Which solvable potential comes closest to a Coulomb-plus-square-root potential for bottomonium?

In the continuum in three dimensions, H = −0.2∇² + V(r), in GeV and GeV⁻¹, for two quarks of mass 5, with V(r) = −0.2/r + 0.7√r. With n radial nodes, bound the levels (n = 0, ℓ = 3), (n = 2, ℓ = 1), (n = 0, ℓ = 4) and (n = 2, ℓ = 3) by pointwise comparison with solvable potentials. Errors, in brackets, are relative to the kinetic energy.

Bounds are rounded outwards (lower ones down, upper ones up). Errors and the gap come from the printed numbers.

Let U be V plus the centrifugal term. If U − W ≥ c everywhere, min–max puts each level above c plus W's level, and U − W ≤ c puts it below. Each c is proved in interval arithmetic, for rounded parameters. Only some of the forms tried are listed. On each side the last is the best, leaving aside any that barely improves on a simpler one. Errors are measured from the middle of the node count's interval.

For n = 0, ℓ = 3, U = −0.2/r + 0.7√r + 2.4/r², and a validated node count gives 1.54581 < E < 1.54582, with a kinetic energy near 0.348.
- The Coulomb form, W = 0.2[s(s − 1)/r² − b/r], has the level 0.2[−b²/(2n + 2s)²]. With s = 4 and b = 10.4: W = 2.4/r² − 2.08/r and U − W ≥ 1.8388, tightest at r ≈ 3.1. Adding 0.2[−(10.4/8)²] ≈ −0.3380 gives E ≥ 1.500 (13%).
- The Pöschl–Teller form, W = 0.2[α²s(s − 1)/sinh²(αr) − α²b(b + 1) sech²(αr)], has the level 0.2[−α²(b − s − 2n)²] if b > s + 2n. With α = 0.21, s = 3.53 and b = 10.7: W = 0.078770538/sinh²(0.21r) − 1.1041758 sech²(0.21r) and U − W ≥ 1.99597, tightest at r ≈ 4.2. Adding 0.2[−(0.21·7.17)²] ≈ −0.45343 gives E ≥ 1.5425 (0.95%).
- From below, the search found no gain from moving s away from 4 in the Coulomb form.
- The oscillator form, W = 0.2[s(s − 1)/r² + b²r²], has the level 0.2[b(4n + 2s + 1)]. With s = 4 and b = 0.39: W = 2.4/r² + 0.03042r² and U − W ≤ 0.8803, tightest at r ≈ 3.4. Adding 0.2[0.39·9] ≈ 0.7020 gives E ≤ 1.583 (11%).
- The trigonometric Rosen–Morse form, W = 0.2[s(s − 1)α²/sin²(αr) − bα cot(αr)], has the level 0.2[−b²/(2n + 2s)² + α²(n + s)²] inside a wall at π/α. With α = 0.27, s = 4.9 and b = 11.5: W = 0.2786238/sin²(0.27r) − 0.621 cot(0.27r) and U − W ≤ 1.47368, tightest at r ≈ 4.1. Adding 0.2[1.323² − (11.5/9.8)²] ≈ 0.07466 gives E ≤ 1.5484 (0.74%).
- From above, the search found no gain from moving s away from 4 in the oscillator form.
The gap is 1.7%. This is how far the two best curves lie from U:
r | 1.7 | 2.4 | 3.3 | 4.2 | 5.3
probability inside r | 2% | 15% | 52% | 84% | 98%
Pöschl–Teller, below | 0.01166 | 0.00183 | 0.00211 | 0.00001 | 0.00894
trigonometric Rosen–Morse, above | 0.01104 | 0.00039 | 0.00099 | 0.00010 | 0.01121

For n = 2, ℓ = 1, U = −0.2/r + 0.7√r + 0.4/r², and a validated node count gives 1.7230 < E < 1.7231, with a kinetic energy near 0.386.
- Coulomb, with s = 2 and b = 10.4: W = 0.4/r² − 2.08/r and U − W ≥ 1.8388, tightest at r ≈ 3.1. Adding 0.2[−(10.4/8)²] ≈ −0.3380 gives E ≥ 1.500 (58%).
- Pöschl–Teller, with α = 0.23, s = 1.61 and b = 10.8: W = 0.010390618/sinh²(0.23r) − 1.3483152 sech²(0.23r) and U − W ≥ 1.9819, tightest at r ≈ 5.2. Adding 0.2[−(0.23·5.19)²] ≈ −0.2850 gives E ≥ 1.696 (7.0%).
- Oscillator, with s = 2 and b = 0.304: W = 0.4/r² + 0.0184832r² and U − W ≤ 1.0669, tightest at r ≈ 4.6. Adding 0.2[0.304·13] ≈ 0.7904 gives E ≤ 1.858 (35%).
- Trigonometric Rosen–Morse, with α = 0.3, s = 2.81 and b = 8.42: W = 0.0915498/sin²(0.3r) − 0.5052 cot(0.3r) and U − W ≤ 1.4868, tightest at r ≈ 1.1 and 5.3. Adding 0.2[1.443² − (8.42/9.62)²] ≈ 0.26323 gives E ≤ 1.751 (7.2%).

For n = 0, ℓ = 4, U = −0.2/r + 0.7√r + 4/r², and a validated node count gives 1.69706 < E < 1.69707, with a kinetic energy near 0.372.
- Coulomb, with s = 5 and b = 13.5: W = 4/r² − 2.7/r and U − W ≥ 2.0221, tightest at r ≈ 3.7. Adding 0.2[−(13.5/10)²] ≈ −0.3645 gives E ≥ 1.657 (11%).
- Pöschl–Teller, with α = 0.18, s = 4.48 and b = 12.9: W = 0.101025792/sinh²(0.18r) − 1.1619288 sech²(0.18r) and U − W ≥ 2.15464, tightest at r ≈ 2.7 and 4.6. Adding 0.2[−(0.18·8.42)²] ≈ −0.45941 gives E ≥ 1.6952 (0.50%).
- Oscillator, with s = 5 and b = 0.339: W = 4/r² + 0.0229842r² and U − W ≤ 0.9824, tightest at r ≈ 4.1. Adding 0.2[0.339·11] ≈ 0.7458 gives E ≤ 1.729 (8.6%).
- Trigonometric Rosen–Morse, with α = 0.23, s = 6.06 and b = 14.4: W = 0.324420888/sin²(0.23r) − 0.6624 cot(0.23r) and U − W ≤ 1.59261, tightest at r ≈ 2.7 and 4.7. Adding 0.2[1.3938² − (14.4/12.12)²] ≈ 0.10621 gives E ≤ 1.6989 (0.49%).

For n = 2, ℓ = 3, U = −0.2/r + 0.7√r + 2.4/r², and a validated node count gives 1.9707 < E < 1.9708, with a kinetic energy near 0.423.
- Coulomb, with s = 4 and b = 16.8: W = 2.4/r² − 3.36/r and U − W ≥ 2.1863, tightest at r ≈ 4.3. Adding 0.2[−(16.8/12)²] ≈ −0.3920 gives E ≥ 1.794 (42%).
- Pöschl–Teller, with α = 0.16, s = 3.48 and b = 16: W = 0.044187648/sinh²(0.16r) − 1.39264 sech²(0.16r) and U − W ≥ 2.3317, tightest at r ≈ 2.0 and 6.5. Adding 0.2[−(0.16·8.52)²] ≈ −0.3717 gives E ≥ 1.960 (2.5%).
- Oscillator, with s = 4 and b = 0.257: W = 2.4/r² + 0.0132098r² and U − W ≤ 1.2071, tightest at r ≈ 5.7. Adding 0.2[0.257·17] ≈ 0.8738 gives E ≤ 2.081 (26%).
- Trigonometric Rosen–Morse, with α = 0.2, s = 5.42 and b = 16.5: W = 0.1916512/sin²(0.2r) − 0.66 cot(0.2r) and U − W ≤ 1.789, tightest at r ≈ 2.2 and 7.0. Adding 0.2[1.484² − (16.5/14.84)²] ≈ 0.1932 gives E ≤ 1.983 (2.9%).

By these comparisons, the step from (n = 0, ℓ = 4) up to (n = 2, ℓ = 1) is between −0.003 and 0.056, which leaves their order open.